Exactly solvable pieces for the spin-1/2 Heisenberg model on the bilayer breathing kagome lattice, J = (1, −1/2, 2/3)

Spins 1/2 sit on the infinite bilayer breathing kagome lattice. Its 2D cell has six sites (A1 to A6), and A2(1,−1) is A2 shifted by (1,−1) cells. Each cell's 15 bonds form three symmetry classes:
class 1, J₁ = 1: A1–A2, A1–A3, A2–A3, A4–A5, A4–A6, A5–A6 (in a layer, making triangles)
class 2, J₂ = −1/2: A1–A2(1,−1), A1–A3(0,−1), A2–A3(−1,0), A4–A5(0,−1), A4–A6(1,−1), A5–A6(1,0) (in a layer, making triangles)
class 3, J₃ = 2/3: A1–A4, A2–A6, A3–A5 (rungs, making dimers)
H = Σ J Sᵢ·Sⱼ counts each bond once, with ħ = 1. Bound the ground-state energy per site, e.

Decimal bounds are rounded outwards (lower ones down, upper ones up). Gaps and percentages come from the printed numbers.

Let cₖ be the mean of ⟨S·S⟩ over class k. The classes have 1, 1 and 1/2 bonds per site, so e = c₁ − (1/2)c₂ + (1/3)c₃. An operator inequality on a small piece, averaged over its symmetry copies, constrains c₁, c₂ and c₃ in any state. Minimizing e under such constraints gives a lower bound. A piece's sites are numbered as listed, and a sum of spins shares its letter with its quantum number.

Single bonds allow −3/4 ≤ c₁, c₂, c₃ ≤ 1/4, so e ≥ −9/8, with the optimum c = (−3/4, 1/4, −3/4).

Stars.
(a) On the two-arm star {A1, A2, A3}, K = S₂+S₃ and T = S₁+K give S₁·K = (1/2)T(T+1) − (1/2)K(K+1) − 3/8, with minimum −1 at (K, T) = (1, 1/2) (next 0 at (0, 1/2), then 1/2 at (1, 3/2)). Its two bonds of class 1 give 2c₁ ≥ −1, which the last optimum's −3/2 violates.
(b) On the three-arm star {A1, A2, A3, A4}, K = S₂+S₃+S₄ and T = S₁+K give S₁·K = (1/2)T(T+1) − (1/2)K(K+1) − 3/8, with minimum −5/4 at (K, T) = (3/2, 1) (next −3/4 at (1/2, 0), then 1/4 at (1/2, 1)). Its bonds 1–2, 1–3 (class 1) and 1–4 (class 3) give 2c₁ + c₃ ≥ −5/4, which the last optimum's −9/4 violates.
By c₂ ≤ 1/4, (a) and (b), e = (1/2)(−c₂) + (1/6)(2c₁) + (1/3)(2c₁ + c₃) ≥ −1/8 − 1/6 − 5/12 = −17/24, now at c = (−1/2, 1/4, −1/4).

Simplices.
(c) On the triangle {A1, A2, A3}, T = S₁+S₂+S₃ gives S₁·S₂ + S₁·S₃ + S₂·S₃ = (1/2)T(T+1) − 9/8, with minimum −3/4 at T = 1/2 (next 3/4 at 3/2). Its three bonds of class 1 give 3c₁ ≥ −3/4, which the last optimum's −3/2 violates.
By c₂ ≤ 1/4, (b) and (c), e = (1/2)(−c₂) + (1/3)(2c₁ + c₃) + (1/9)(3c₁) ≥ −1/8 − 5/12 − 1/12 = −5/8, now at c = (−1/4, 1/4, −3/4).

Complete multipartite pieces.
(d) On the square {A1, A5, A3, A4} (opposite corners first), K = S₁+S₂, L = S₃+S₄ and T = K+L give K·L = (1/2)T(T+1) − (1/2)L(L+1) − (1/2)K(K+1), with minimum −2 at (K, L, T) = (1, 1, 0) (next −1 at (1, 1, 1)). Its bonds 1–3, 2–4 (class 1) and 1–4, 2–3 (class 3) give 2c₁ + 2c₃ ≥ −2, which the last optimum's −2 just meets.
They gain nothing, as c = (−1/4, 1/4, −3/4) still satisfies both inequalities kept for these pieces. The other is 2c₂ + 2c₃ ≥ −2, from equal weights on the square {A1, A5(0,−1), A4, A3(0,−1)} (opposite corners first).

Pieces with weighted inner bonds.
(e) On the tailed triangle {A1, A4, A2, A3}, K = S₃+S₄, L = S₂+K and T = S₁+L give 2S₁·L + S₃·S₄ = T(T+1) − L(L+1) + (1/2)K(K+1) − 3/2, with minimum −9/4 at (K, L, T) = (0, 1/2, 0) and (1, 3/2, 1) (next −5/4 at (1, 1/2, 0)). Its bonds 1–3, 1–4, 3–4 (class 1) and 1–2 (class 3), counted with their weights, give 5c₁ + 2c₃ ≥ −9/4, which the last optimum's −11/4 violates.
By c₂ ≤ 1/4, (c) and (e), e = (1/2)(−c₂) + (1/18)(3c₁) + (1/6)(5c₁ + 2c₃) ≥ −1/8 − 1/24 − 3/8 = −13/24, now at c = (−1/4, 1/4, −1/2).

Trial states give upper bounds.
Point the spins in a plane, with A1 at 0°, A2 at 120°, A3 at 240°, A4 at 180°, A5 at 60°, A6 at 300°, and turn them by 120° and 240° per cell along the two axes. Then c₁ = (1/4)cos 120°, c₂ = (1/4)cos 0° and c₃ = (1/4)cos 180°, so e ≤ −1/3 < −0.3333.
Put A2, A4 and A5 down and A1, A3 and A6 up, reversing with each step along the first axis. Then 4 of 6, 0 of 6 and 3 of 3 bonds are antiparallel, so c = (−1/12, 1/4, −1/4) and e ≤ −7/24 < −0.2916.
On each antiparallel bond, with i up and j down, now apply exp(−2iθ SˣᵢSʸⱼ), and write s = sin θ, u = cos θ. These gates commute, and a partner of spin S shortens a site's mean spin by u^(2S). Summing 2S over a site's partners gives m = 2 (A1, A3, A4, A5) and 3 (A2, A6). With g = uᵐ⁻¹, a gated bond's ⟨S·S⟩ is multiplied by gᵢgⱼ + s(gᵢ + gⱼ), and any other's by u^(2S) for each partner that its ends don't share:
  c₁ = (1/12)u² − (1/6)u³ − (1/6)su − (1/6)su²
  c₂ = (1/12)u⁴ + (1/6)u⁵
  c₃ = −(1/6)u² − (1/12)u⁴ − (1/3)su − (1/6)su²
At s = 0.36, c ≈ (−0.17101, 0.18093, −0.37238) and e ≤ −0.3856.
Or isolate the bonds {A1, A2} and {A4, A6} and the bond {A3, A5}, repeated in every cell. Rotation-averaged ground states make all other bonds vanish. So e ≤ (−2 × 3/4 − 1/2)/6 = −1/3 < −0.3333.

Each row keeps the pieces above it, except in the last column. Gaps run from the exact fractions above to the −0.3856 of the gated state, relative to its magnitude.
pieces added | inequalities kept for these pieces (the strongest for each left side) | e ≥ | gap | e ≥ from these and single bonds
single bonds | 6 | −1.1250 | 192% | −1.1250
stars | 13 | −0.7084 | 84% | −0.7084
simplices | 2 | −0.6250 | 62% | −0.6250
complete multipartite pieces | 2 | −0.6250 | 62% | −0.9584
pieces with weighted inner bonds | 26 | −0.5417 | 40% | −0.5917
The last column also rests on:
  for simplices, e = (1/2)(−c₂) + (1/3)c₃ + (1/3)(3c₁) ≥ −1/8 − 1/4 − 1/4 = −5/8
  for complete multipartite pieces, e = (2/3)c₁ + (1/2)(−c₂) + (1/6)(2c₁ + 2c₃) ≥ −1/2 − 1/8 − 1/3 = −23/24
  for pieces with weighted inner bonds, e = (1/2)(−c₂) + (1/15)(−c₃) + (1/5)(5c₁ + 2c₃) ≥ −1/8 − 1/60 − 9/20 = −71/120
Of the inequalities kept in all rows together, 37 aren't printed above, as no bound in the table needs them.

So −0.5417 ≤ e ≤ −0.3856. The gated state leaves slack 0.0691 in c₂ ≤ 1/4, 0.2370 in (c) and 0.6502 in (e). Multiplied by 1/2, 1/18 and 1/6, that is 22%, 8% and 69% of the gap of 0.1561 (99% in all, owing to rounding). With e ≤ −0.3856, single bonds and the lettered inequalities force −0.250 ≤ c₁ ≤ −0.010; c₂ ≥ −0.063; c₃ ≤ −0.031.

Varying J₃ alone needs no new inequality. The bound is then a broken line:
J₃ | optimal c | e ≥
0 to 4/5 | (−1/4, 1/4, −1/2) | −3/8 − (1/4)J₃
4/5 to 2 | (−3/20, 1/4, −3/4) | −11/40 − (3/8)J₃